He₂³⁺ at a bond length of 10, lowest δg state: from a local energy fitted at a few configurations to a proof

An electron moves around two fixed nuclei on the z axis: A, of charge 2, at z = −5, and B, of charge 2, at z = 5. Its distances are a from A and b from B. E is the lowest level with angular momentum 2 about the z axis. In atomic units, without the constant Coulomb energy between A and B,
  H = −∇²/2 + V, with V = −2/a − 2/b.
A large variational calculation gives E ≈ −0.427516 (computed), and the continuum for this symmetry starts at 0. The task is to prove a lower bound without a basis set.

The configurations are |a − b| ≤ 10 ≤ a + b. Let c = (a² + b² − 100)/(2ab), the cosine of the angle between the directions to A and B. The lowest state is unique and has no nodes beyond those that its symmetry forces, so it is χ times a function of a and b that is symmetric in a and b, where χ = (x + iy)². As ∇²χ = 0, ∇²(χf) = χΔf, where Δf = ∇²f + 2∇χ·∇f/χ. Then
  |∇a|² = 1, |∇b|² = 1, ∇a·∇b = c, Δa = 6/a, Δb = 6/b.

The local energy of φ = χ exp(−S) is
  W = Hφ/φ = V + ΔS/2 − |∇S|²/2.
For any state ψ of this form, integration by parts gives ⟨ψ|H − W|ψ⟩ = ∫|∇ψ − ψ∇φ/φ|²/2 ≥ 0, so E ≥ inf W (Barta's inequality). Here S must be finite inside the region. It may have cusps, but no kink across a surface, which would add a delta function to W. It is easy to choose the coefficients that maximize the lowest W on a sample of configurations, but that proves nothing, since the optimum tends to push W down wherever it is not sampled. So minimize W numerically to find a counterexample, a simple configuration where W is lower, add it to the sample, and optimize again. The coefficients are rounded one at a time, optimizing the rest again. Rounding can lower W a little. The final bound is a round number just below inf W, and its gap to E comes from the printed numbers. Where W can diverge, the constraint is that its leading coefficient is not negative. Limits are for ε → 0⁺.

Take S = α(a + b) + β(a − b)² + γ ln(5 + a + b), for which
  W = (3α − 2)/a + 6β(a − b)/a + (3α − 2)/b − 6β(a − b)/b + 2β − 2βc + 3γ/(a(5 + a + b)) + 3γ/(b(5 + a + b)) − γ/(5 + a + b)² − γc/(5 + a + b)² − (α + 2β(a − b) + γ/(5 + a + b))²/2 − (α − 2β(a − b) + γ/(5 + a + b))²/2 − c(α + 2β(a − b) + γ/(5 + a + b))(α − 2β(a − b) + γ/(5 + a + b)).
The last two terms of S were picked by scanning about 19 simple ones, with constants sized from the variational wave function. That scan already optimized S over all configurations, and proved E ≥ −0.4374 with
  S = 0.46(a + b) − 0.018(a − b)² − ln(5 + a + b).
Here the coefficients are found again from a sample, and the known optimum's gap to E sets how finely to round, and when to stop.

Begin with a sample of typical configurations, drawn at random from the variational wave function and moved to the nearest points of a coarse grid:
  a = 7, b = 5 (on the side of B): W ≈ −0.68571 + 1.0286α + 2.0571β + 0.058329γ − (0.79282α + 0.046637γ)² − (4.6843β)²
  a = 10, b = 4 (on the side of B): W = −1.2α² − 12αγ/95 − 115.2β² − 6γ²/1805 + 1.05α − 3.8β + 75γ/1444 − 0.7
  a = 13, b = 5 (on the side of B): W ≈ −0.55385 + 0.83077α − 5.3538β + 0.032863γ − (1.3127α + 0.057072γ)² − (8.4198β)²
  a = 9, b = 5 (on the side of B): W ≈ −0.6222 + 0.9333α − 0.2667β + 0.04617γ − (1.033α + 0.05436γ)² − (7.729β)²

Round 1. The best coefficients for the sample are about γ = −4.1, β = −0.018 and α = 0.608, and the lowest W in it is then −0.4283.
A counterexample is a = 1/ε + 10, b = 1/ε (far away, on the axis, on the side of B), where
  W → −2α².
With these coefficients that is −0.739. Add it to the sample.

Round 2. The best coefficients for the sample are about γ = −1.1, β = −0.016 and α = 0.465, and the lowest W in it is then −0.4365.
A counterexample is a = 8.5, b = 1.5 (between A and B, on the side of B), where
  W = −392β² + 40α/17 − 324β/17 + 8γ/51 − 80/51.
With these coefficients that is −0.4425. Add it to the sample.

Round 3. The best coefficients for the sample are about γ = −1.1, β = −0.017 and α = 0.467, and the lowest W in it is then −0.4363.
A counterexample is a = 17, b = 10 (on the side of B), where
  W ≈ −0.31765 + 0.47647α − 1.4294β + 0.013083γ − (1.3601α + 0.042505γ)² − (5.4222β)².
With these coefficients that is −0.4400. Add it to the sample.

Round 4. The best coefficients for the sample are about γ = −1.1, β = −0.018 and α = 0.464, and the lowest W in it is then −0.4368.
A counterexample is a = 8, b = 2 (between A and B, on the side of B), where
  W = −288β² + 15α/8 − 19β/2 + γ/8 − 5/4.
With these coefficients that is −0.4398. Add it to the sample.

Round 5. The best coefficients for the sample are about γ = −1.06, β = −0.017 and α = 0.4627, and the lowest W in it is then −0.4367.
A counterexample is a = 8.25, b = 1.75 (between A and B, on the side of B), where
  W = −338β² + 160α/77 − 1044β/77 + 32γ/231 − 320/231.
With these coefficients that is −0.4379. Add it to the sample.

Round 6. The best coefficients for the sample are about γ = −1, β = −0.017 and α = 0.46, and the lowest W in it is then −0.4368.
No configuration is much lower now. With S = 0.46(a + b) − 0.017(a − b)² − ln(5 + a + b), the inequality W ≥ −0.4377, with its denominators cleared, was verified rigorously for all configurations by Bernstein subdivision. That proves E ≥ −0.4377, which leaves a gap of 0.010 to the computed E. This bound is worse than the −0.4374 that the scan had already proved. Without rounding, the lowest W in the sample could reach −0.4366 (computed). So no coefficients can give more than about that, and the rest of the gap needs more terms.